Testing seven moments of four fermion modes

The c are fermion operators, and n = c†c. Does any state have these means?
  (a) ⟨n₂⟩ = 0.94, ⟨n₃⟩ = 0.32, ⟨n₁n₃⟩ = 0.06, ⟨n₂n₃⟩ = 0.16, ⟨n₂n₄⟩ = 0.44, ⟨n₃c†₁c₂⟩ = −0.14, ⟨c†₁c†₂c₄c₃⟩ = 0.3
  (b) ⟨n₂⟩ = 0.9, ⟨n₃⟩ = 0.8, ⟨n₁n₃⟩ = 0.7, ⟨n₂n₃⟩ = 0.3, ⟨n₂n₄⟩ = 0.5, ⟨n₃c†₁c₂⟩ = −0.2, ⟨c†₁c†₂c₄c₃⟩ = 0.2
  (c) ⟨n₂⟩ = 0.4, ⟨n₃⟩ = 0.88, ⟨n₁n₃⟩ = 0.3, ⟨n₂n₃⟩ = 0.34, ⟨n₂n₄⟩ = 0.3, ⟨n₃c†₁c₂⟩ = −0.4, ⟨c†₁c†₂c₄c₃⟩ = 0.22
  (d) ⟨n₂⟩ = 0.5, ⟨n₃⟩ = 0.45, ⟨n₁n₃⟩ = 0.4, ⟨n₂n₃⟩ = 0.1, ⟨n₂n₄⟩ = 0.05, ⟨n₃c†₁c₂⟩ = −0.1, ⟨c†₁c†₂c₄c₃⟩ = 0.15

(a) For A = x₁·c†₁c₃ + x₂·c†₂c₃ + x₃·c†₄c₂ with real x, every state has ⟨A†A⟩ = xᵀMx ≥ 0 (the G condition). Here Mᵢⱼ is the real part of ⟨Oᵢ†Oⱼ⟩, for the operators O in A. The given means are real, so the adjoint of each operator has the same mean:
  M₁₁ = ⟨n₃⟩ − ⟨n₁n₃⟩; M₁₂ = −⟨n₃c†₁c₂⟩; M₁₃ = ⟨c†₁c†₂c₄c₃⟩
  M₂₂ = ⟨n₃⟩ − ⟨n₂n₃⟩; M₂₃ = 0
  M₃₃ = ⟨n₂⟩ − ⟨n₂n₄⟩
With the given numbers, M = [[0.26, 0.14, 0.3], [0.14, 0.16, 0], [0.3, 0, 0.5]]. No principal 2 × 2 minor is negative. Completing squares,
  50xᵀMx = (3x₁ + 5x₃)² + (1/4)(4x₁ + 7x₂)² − (17/4)x₂².

The squared forms are independent, so a negative coefficient makes xᵀMx negative for some x, and no state has these means. For example, A = 2c†₁c₃ − c†₂c₃ − c†₄c₂ demands ⟨n₂⟩ + 5⟨n₃⟩ − 4⟨n₁n₃⟩ − ⟨n₂n₃⟩ − ⟨n₂n₄⟩ + 4⟨n₃c†₁c₂⟩ − 4⟨c†₁c†₂c₄c₃⟩ ≥ 0, but 0.94 + 5·0.32 − 4·0.06 − 0.16 − 0.44 + 4·(−0.14) − 4·0.3 = −0.06.

(b) With the given numbers, M = [[0.1, 0.2, 0.2], [0.2, 0.5, 0], [0.2, 0, 0.4]]. Completing squares,
  10xᵀMx = (x₁ + 2x₃)² + (1/5)(2x₁ + 5x₂)² − (4/5)x₁².

No state has these means: A = 2c†₁c₃ − c†₂c₃ − c†₄c₂ demands ⟨n₂⟩ + 5⟨n₃⟩ − 4⟨n₁n₃⟩ − ⟨n₂n₃⟩ − ⟨n₂n₄⟩ + 4⟨n₃c†₁c₂⟩ − 4⟨c†₁c†₂c₄c₃⟩ ≥ 0, but 0.9 + 5·0.8 − 4·0.7 − 0.3 − 0.5 + 4·(−0.2) − 4·0.2 = −0.3.

(c) With the given numbers, M = [[0.58, 0.4, 0.22], [0.4, 0.54, 0], [0.22, 0, 0.1]]. Completing squares,
  50xᵀMx = (1/5)(11x₁ + 5x₃)² + (2/15)(6x₁ + 25x₂)² − (169/3)x₂².

No state has these means: A = c†₁c₃ − c†₂c₃ − 2c†₄c₂ demands 4⟨n₂⟩ + 2⟨n₃⟩ − ⟨n₁n₃⟩ − ⟨n₂n₃⟩ − 4⟨n₂n₄⟩ + 2⟨n₃c†₁c₂⟩ − 4⟨c†₁c†₂c₄c₃⟩ ≥ 0, but 4·0.4 + 2·0.88 − 0.3 − 0.34 − 4·0.3 + 2·(−0.4) − 4·0.22 = −0.16.

(d) With the given numbers, M = [[0.05, 0.1, 0.15], [0.1, 0.35, 0], [0.15, 0, 0.45]]. Completing squares,
  20xᵀMx = (x₁ + 3x₃)² + (1/7)(2x₁ + 7x₂)² − (4/7)x₁².

No state has these means: A = 3c†₁c₃ − c†₂c₃ − c†₄c₂ demands ⟨n₂⟩ + 10⟨n₃⟩ − 9⟨n₁n₃⟩ − ⟨n₂n₃⟩ − ⟨n₂n₄⟩ + 6⟨n₃c†₁c₂⟩ − 6⟨c†₁c†₂c₄c₃⟩ ≥ 0, but 0.5 + 10·0.45 − 9·0.4 − 0.1 − 0.05 + 6·(−0.1) − 6·0.15 = −0.25.